Contact forces on a line: energy bounds for ABCD with masses 4 : 1 : 1 : 2

Particles on a continuous line, at zero total momentum, have H = Σpᵢ²/2mᵢ − Σgᵢⱼ δ(xᵢ − xⱼ), with ħ = 1, masses m_A = 4, m_B = 1, m_C = 1 and m_D = 2, and couplings g_AB = 2, g_AC = 1, g_AD = 2, g_BC = 2, g_BD = 1 and g_CD = 0. Bound the bottom E of the spectrum of ABCD, and test its stability.

Bounds given as decimals are rounded outwards (lower ones down, upper ones up), and decimal values of ε down. Percentages come from the printed numbers.

Pairs. If the kinetic energy is shared out as Σaᵢⱼpᵢⱼ², with pᵢⱼ conjugate to xᵢ − xⱼ, each attractive pair contributes at least −g²/4a. With μ the reduced mass, the naive a = 1/(6μ) drops the pairs' overall motion, and Hall and Post's a = (mᵢ + mⱼ)/(2μΣm) does not. Their optimized version also mixes spectators' momenta into each pᵢⱼ (particles are numbered alphabetically). Percentages are gaps to the best upper bound, relative to its size.
The attractive pairs AB, AC, AD, BC and BD get a = (5/24, 5/24, 1/8, 1/3, 1/4) and E ≥ −24/5 − 6/5 − 8 − 3 − 1 = −18 (123%), or a = (25/64, 25/64, 9/32, 1/4, 9/32) and E ≥ −64/25 − 16/25 − 32/9 − 4 − 8/9 = −524/45 (44%). With p₁₂ = (p₁ − p₂)/2 + (18/125)p₃ + (8/25)p₄, p₁₃ = (p₁ − p₃)/2 + (123/424)p₂ + (171/424)p₄, p₁₄ = (p₁ − p₄)/2 + (16/77)p₂ + (18/77)p₃, p₂₃ = (p₂ − p₃)/2 + (87/496)p₁ + (91/496)p₄ and p₂₄ = (p₂ − p₄)/2 − (24/157)p₁, the shares can be a = (0.4202, 0.2704, 0.3300, 0.5969, 0.2388), rounded down, and E ≥ −9.057 (12%).

Orderings. Cut space into the orderings of the particles, and split each contact's g into shares y and y′ for the two orderings that meet there. In one ordering, give the particles numbers u that step up by y from left to right. Completing the squares |∂ᵢΨ + 2mᵢuᵢΨ|², with Σmu shifted to 0, absorbs those shares and leaves the energy ε = −2[Σmu² − (Σmu)²/Σm], so E ≥ min ε. One choice is y = g/2. Another is Barta's, 2mᵢuᵢ = −∂ᵢ ln ψ for ψ = exp(−Σκᵢⱼ|xᵢ − xⱼ|) with κ = μg, and then ε is ψ's local energy. Mirror images are counted together.
Here κ = 8/5 (AB), 4/5 (AC), 8/3 (AD), 1 (BC), 2/3 (BD) and 0 (CD).
ordering | ε for y = g/2 | 2mu from ψ | its ε
ABCD | −55/4 | −76/15, −1/15, 9/5, 10/3 | −7.609
ABDC | −127/16 | −76/15, −1/15, 10/3, 9/5 | −7.609
ACBD | −12 | −76/15, −1/5, 29/15, 10/3 | −7.876
ACDB | −31/16 | −76/15, −1/5, 2, 49/15 | −9.565
ADBC | −12 | −76/15, 2, 19/15, 9/5 | −6.632
ADCB | −31/4 | −76/15, 2, −1/5, 49/15 | −9.565
BACD | −55/16 | −49/15, −28/15, 9/5, 10/3 | −10.169
BADC | −7 | −49/15, −28/15, 10/3, 9/5 | −10.169
BCAD | −9 | −49/15, 1/5, −4/15, 10/3 | −8.143
BDAC | −27/4 | −49/15, −2, 52/15, 9/5 | −9.458
CABD | −135/16 | −9/5, −52/15, 29/15, 10/3 | −7.769
CBAD | −55/4 | −9/5, −19/15, −4/15, 10/3 | −5.209
Halving is limited by ABCD, where u = (0, 1, 2, 2) and E ≥ −2[13 − 7²/8] = −55/4 (70%). Barta's choice is limited by BACD, and gives E ≥ −10.169 (26%).

Best shares. Maximizing min ε, with y + y′ ≥ g at each contact, is a convex problem, whose solution is rounded here. The last column compares its multipliers with the orderings' probabilities in the best one-term trial state, each rounded so that they add up to 1.
ordering | y | ε | probability
ABCD | 0.74, 0.88, −0.123 | −8.142 | 0.039 / 0.039
ABDC | 0.841, 0.651, 0.123 | −8.137 | 0.069 / 0.068
ACBD | 0.429, 1.12, −0.026 | −8.135 | 0.037 / 0.038
ACDB | 0.563, 0.496, 1.026 | −8.136 | 0.045 / 0.045
ADBC | 1.042, 0.349, 0.492 | −8.128 | 0.091 / 0.102
ADCB | 1.067, −0.496, 1.508 | −8.129 | 0.074 / 0.068
BACD | 1.26, 0.983, −0.021 | −8.132 | 0.071 / 0.066
BADC | 1.159, 1.024, 0.021 | −8.130 | 0.133 / 0.116
BCAD | 1.512, 0.017, 0.933 | −8.133 | 0.099 / 0.099
BDAC | 0.861, 0.976, 0.437 | −8.133 | 0.124 / 0.113
CABD | 0.571, 1.215, 0.139 | −8.129 | 0.094 / 0.097
CBAD | 0.488, 0.785, 0.958 | −8.140 | 0.124 / 0.149
So E ≥ −8.142, and with six decimals in y, E ≥ −8.133 (0.83%, 0.09 s).

Upper bounds. The state exp(−Σ c × gap between neighbours) is continuous if each rate c depends only on the two groups that the gap separates, and an ordering then has weight Π1/c, as does its mirror image.
Barta's ψ has c = 76/15 (A|BCD), 49/15 (B|ACD), 9/5 (C|ABD), 10/3 (D|ABC), 77/15 (AB|CD), 79/15 (AC|BD) and 46/15 (AD|BC), and the weighted mean of its unrounded ε gives E ≤ −7.963. Rates (5.1, 3, 2, 3.5, 5.1, 5.2, 3.4) give −8.040, and a sum of six such terms gives −8.066 (2.0 s).

Result. The same method bounds the fragments, whose energies are the break-up thresholds. For the whole cluster, −8.133 ≤ E ≤ −8.066. The thresholds obey E(ABD) ≥ −5.611, E(ABC) ≥ −3.938, E(BC) + E(AD) ≥ −3.667 and E(ACD) ≥ −3.092, and the rest are no lower than the last, so ABCD is stable by at least 2.4.